Weighted cluster bounds for the spinless t–V model on a branched chain with four sites per cell at n = 1/2

Spinless fermions move on an infinite one-dimensional lattice with sites A, B, C and D in each cell. Each cell's bonds, with the far end's cell offset in brackets, are of four types:
  α: A–B
  β: A–C
  γ: B–D
  δ: C–C(1)
Coordination numbers are 2 for A and B, 3 for C, and 1 for D.

  H = Σ_bonds [−t T_ij + V q_i q_j],

with T_ij = c†_i c_j + h.c. and q_i = n_i − ½. Here t = 1 and V = 4. There are n = 1/2 fermions per site, or 2 per cell, and e is the ground-state energy per site. How well do clusters of 2 to 14 sites bound e from below?

Bounds are rounded outwards (lower ones down, upper ones up), and a tiny safety margin can shift even round values. Unless stated otherwise, gaps and percentages come from the printed numbers.

Single bonds. First write H as a sum of two-site operators h.
  α, 1 per cell (1 = A, 2 = B): h = −T_12 + 4 q_1 q_2. With N = 0 to 2 fermions the lowest levels are 1, −2 and 1.
  β, 1 per cell (1 = A, 2 = C): the same h as α.
  γ, 1 per cell (1 = B, 2 = D): the same h as α.
  δ, 1 per cell (1 = C, 2 = C): the same h as α.
The minima add, so e ≥ [−2 − 2 − 2 − 2]/4 = −2.0000.

Upper bounds come from trial states. Uncorrelated sites, filled at random, have energy 0. A Hartree–Fock state in a doubled cell (densities that differ by up to 0.89 on equivalent sites) gives e ≤ −1.22219. Matrix-product states of bond dimension 16 and 40 give e ≤ −1.22700 and −1.22701. A gap is the distance from a lower bound to −1.22701, relative to the energy 1.22701 gained over the uncorrelated sites.

Anderson's clusters. Averaging a ground state over the lattice's symmetries keeps its energy and gives equivalent terms equal means. So if a cluster operator h has the same total coefficient, for each type of term, as one cell of H, then 4e = ⟨h⟩, which is at least the lowest level λ of h over all sectors of particle number. Particle–hole symmetry makes a chemical potential unnecessary. A cluster's means refer to the lowest state of h, or to a mixture if there are several. Several clusters (I, II, …) may share h, and then their λ add. In equal sharing, each of them counts once for every symmetric copy that it has per cell. The table gives the lower bound on e when each total is shared equally, and when the shares are optimized. Sites are named by position, so B1 is site B of cell 1.
row | sites | bonds | largest sector | equal weights | optimized | gap | seconds
(a) | A0 B0 C0; A0 B0 D0; A0 C0 C1 | 1α 1β; 1α 1γ; 1β 1δ | 3 | −1.42154 | −1.36603 | 11% | <0.1
(b) | A0 B0 C0 D0; C0 A1 C1 C2 | 1α 1β 1γ; 1β 2δ | 6 | −1.33072 | −1.30804 | 6.6% | <0.1
(c) | A0 B0 C0 D0 C1; C0 A1 B1 C1 C2 | 1α 1β 1γ 1δ; 1α 1β 2δ | 10 | −1.33626 | −1.27935 | 4.3% | 0.1
(d) | C0 A1 B1 C1 D1 C2 | 1α 1β 1γ 2δ | 20 | −1.25939 | −1.25939 | 2.6% | <0.1
(e) | A0 C0 A1 B1 C1 D1 C2 | 1α 2β 1γ 2δ | 35 | −1.29424 | −1.24757 | 1.7% | 0.1
(f) | A0 B0 C0 A1 B1 C1 D1 C2 | 2α 2β 1γ 2δ | 70 | −1.31756 | −1.24757 | 1.7% | 0.2
(g) | C0 A1 B1 C1 D1 A2 C2 C3 | 1α 2β 1γ 3δ | 70 | −1.27105 | −1.24335 | 1.3% | 0.2
(h) | A0 B0 C0 D0 A1 B1 C1 D1 C2 | 2α 2β 2γ 2δ | 126 | −1.26525 | −1.24495 | 1.5% | 0.3
(i) | A0 B0 C0 D0 A1 B1 C1 D1 A2 C2 | 2α 3β 2γ 2δ | 252 | −1.27288 | −1.24473 | 1.4% | 0.6
(j) | C0 A1 B1 C1 D1 A2 B2 C2 D2 C3 | 2α 2β 2γ 3δ | 252 | −1.25240 | −1.23863 | 0.95% | 0.2
(k) | A0 B0 C0 D0 A1 B1 C1 D1 A2 B2 C2 D2 | 3α 3β 3γ 2δ | 924 | −1.25827 | −1.24326 | 1.3% | 1
(l) | C0 A1 B1 C1 D1 A2 B2 C2 D2 A3 C3 C4 | 2α 3β 2γ 4δ | 924 | −1.25664 | −1.23406 | 0.57% | 1
(m) | A0 B0 C0 D0 A1 B1 C1 D1 A2 B2 C2 D2 A3 C3 | 3α 4β 3γ 3δ | 3432 | −1.25722 | −1.23473 | 0.63% | 16
(n) | C0 A1 B1 C1 D1 A2 B2 C2 D2 A3 B3 C3 D3 C4 | 3α 3β 3γ 4δ | 3432 | −1.24675 | −1.23187 | 0.40% | 5
With equal weights (c), (e), (f), (g), (h), (i), (k), (l) and (m) each lose to some smaller cluster. Optimized, (g) with 8 sites beats every equal-weight row.

Number the sites as listed, from 1. Row (a) has bonds α 12, β 13 in I, α 12, γ 23 in II and β 12, δ 23 in III. Its optimized weights round to
  h on I = 0, so it is unused.
  h on II = −T_12 − T_23 + 4 q_1 q_2 + 4 q_2 q_3.
  h on III = −T_12 − T_23 + 4 q_1 q_2 + 4 q_2 q_3.
With 0, 1, 2, … fermions the lowest levels are about 0.000, 0.000, 0.000, 0.000 on I; 2.00, −2.732, −2.732, 2.00 on II; 2.00, −2.732, −2.732, 2.00 on III. The proved minima give e ≥ [−0.00001 − 2.73206 − 2.73206]/4 ≥ −1.36604. Keeping more decimals of the minima gives −1.36603.

Row (b) has bonds α 12, β 13, γ 24 in I and β 23, δ 13 34 in II. Its optimized weights round to
  h on I = −T_12 − 0.02 T_13 − T_24 + 4 q_1 q_2 + 1.98 q_1 q_3 + 4 q_2 q_4.
  h on II = −0.98 T_23 − (T_13 + T_34)/2 + 2.02 q_2 q_3 + 4(q_1 q_3 + q_3 q_4)/2.
The levels are about 2.49, −2.38, −3.159, −2.38, 2.49 on I; 1.50, −2.073, −1.71, −2.073, 1.50 on II. The proved minima give e ≥ [−3.15918 − 2.07295]/4 ≥ −1.30804.

Row (c) has bonds α 12, β 13, γ 24, δ 35 in I and α 23, β 24, δ 14 45 in II. Its optimized weights round to
  h on I = −0.68 T_12 − 0.49 T_13 − T_24 − 0.02 T_35 + 4.18 q_1 q_2 − 0.14 q_1 q_3 + 4 q_2 q_4 + 1.33 q_3 q_5.
  h on II = −0.32 T_23 − 0.51 T_24 − 0.98(T_14 + T_45)/2 − 0.18 q_2 q_3 + 4.14 q_2 q_4 + 2.67(q_1 q_4 + q_4 q_5)/2.
The levels are about 2.34, −2.31, −3.062, −3.062, −2.31, 2.34 on I; 1.66, −2.057, −2.056, −2.056, −2.057, 1.66 on II. The proved minima give e ≥ [−3.06171 − 2.05737]/4 = −1.27977. A separate certificate, not shown, has less rounded coefficients, and its own minima over all particle numbers give −1.27935.

Row (g) has bonds α 23, β 24 67, γ 35, δ 14 47 78. In its certificate, h is the sum over rows of the coefficient times the average of the operators.
operators | equal share | mean at equal shares (uncertified) | optimized coefficient, rounded
T_ij on β bonds, total −1:
  T_24 | 1/2 | 0.39 | −0.75
  T_67 | 1/2 | 0.61 | −0.25
T_ij on δ bonds, total −1:
  T_14 | 1/3 | 0.41 | −0.48
  T_47 | 1/3 | 0.15 | −0.39
  T_78 | 1/3 | 0.32 | −0.13
q_i q_j on β bonds, total 4:
  q_2 q_4 | 1/2 | −0.20 | 4.05
  q_6 q_7 | 1/2 | −0.23 | −0.05
q_i q_j on δ bonds, total 4:
  q_1 q_4 | 1/3 | −0.22 | 1.08
  q_4 q_7 | 1/3 | −0.15 | 2.89
  q_7 q_8 | 1/3 | −0.19 | 0.03
The terms that leave no choice add −T_23 − T_35 + 4 q_2 q_3 + 4 q_3 q_5.
The levels are about 4.00, −1.38, −4.90, −4.972, −4.973, −4.972, −4.90, −1.38, 4.00. The proved minimum gives e ≥ −4.97349/4 ≥ −1.24338. A separate certificate with less rounded coefficients gives −1.24335. Equal weights let ⟨T_14⟩ exceed ⟨T_47⟩ by 0.26, and the optimum brings both to about 0.26.

Reweighting (g) gains 0.02770, or 63% of its gap at equal weights. By the unrounded bounds of separate runs, reweighting only q_i q_j gives 69% of that gain and only T_ij gives 36%.

The gap 0.01634 of (g) splits among the terms of H by the difference of their uncertified means:
term | coefficient per site | mean in the bound | in the best trial state | part of the gap
T_ij on α bonds | −0.25 | 0.34900 | 0.34650 | 0.00063
T_ij on β bonds | −0.25 | 0.45947 | 0.36732 | 0.02304
T_ij on γ bonds | −0.25 | 0.70769 | 0.68482 | 0.00572
T_ij on δ bonds | −0.25 | 0.26325 | 0.23100 | 0.00806
q_i q_j on α bonds | 1 | −0.16622 | −0.17150 | −0.00528
q_i q_j on β bonds | 1 | −0.21459 | −0.21795 | −0.00336
q_i q_j on γ bonds | 1 | −0.22969 | −0.23114 | −0.00145
q_i q_j on δ bonds | 1 | −0.18799 | −0.19901 | −0.01102

Result: −1.23187 ≤ e ≤ −1.22701, a gap of 0.40%. The lower bound comes from row (n), by a separate certificate that is not shown.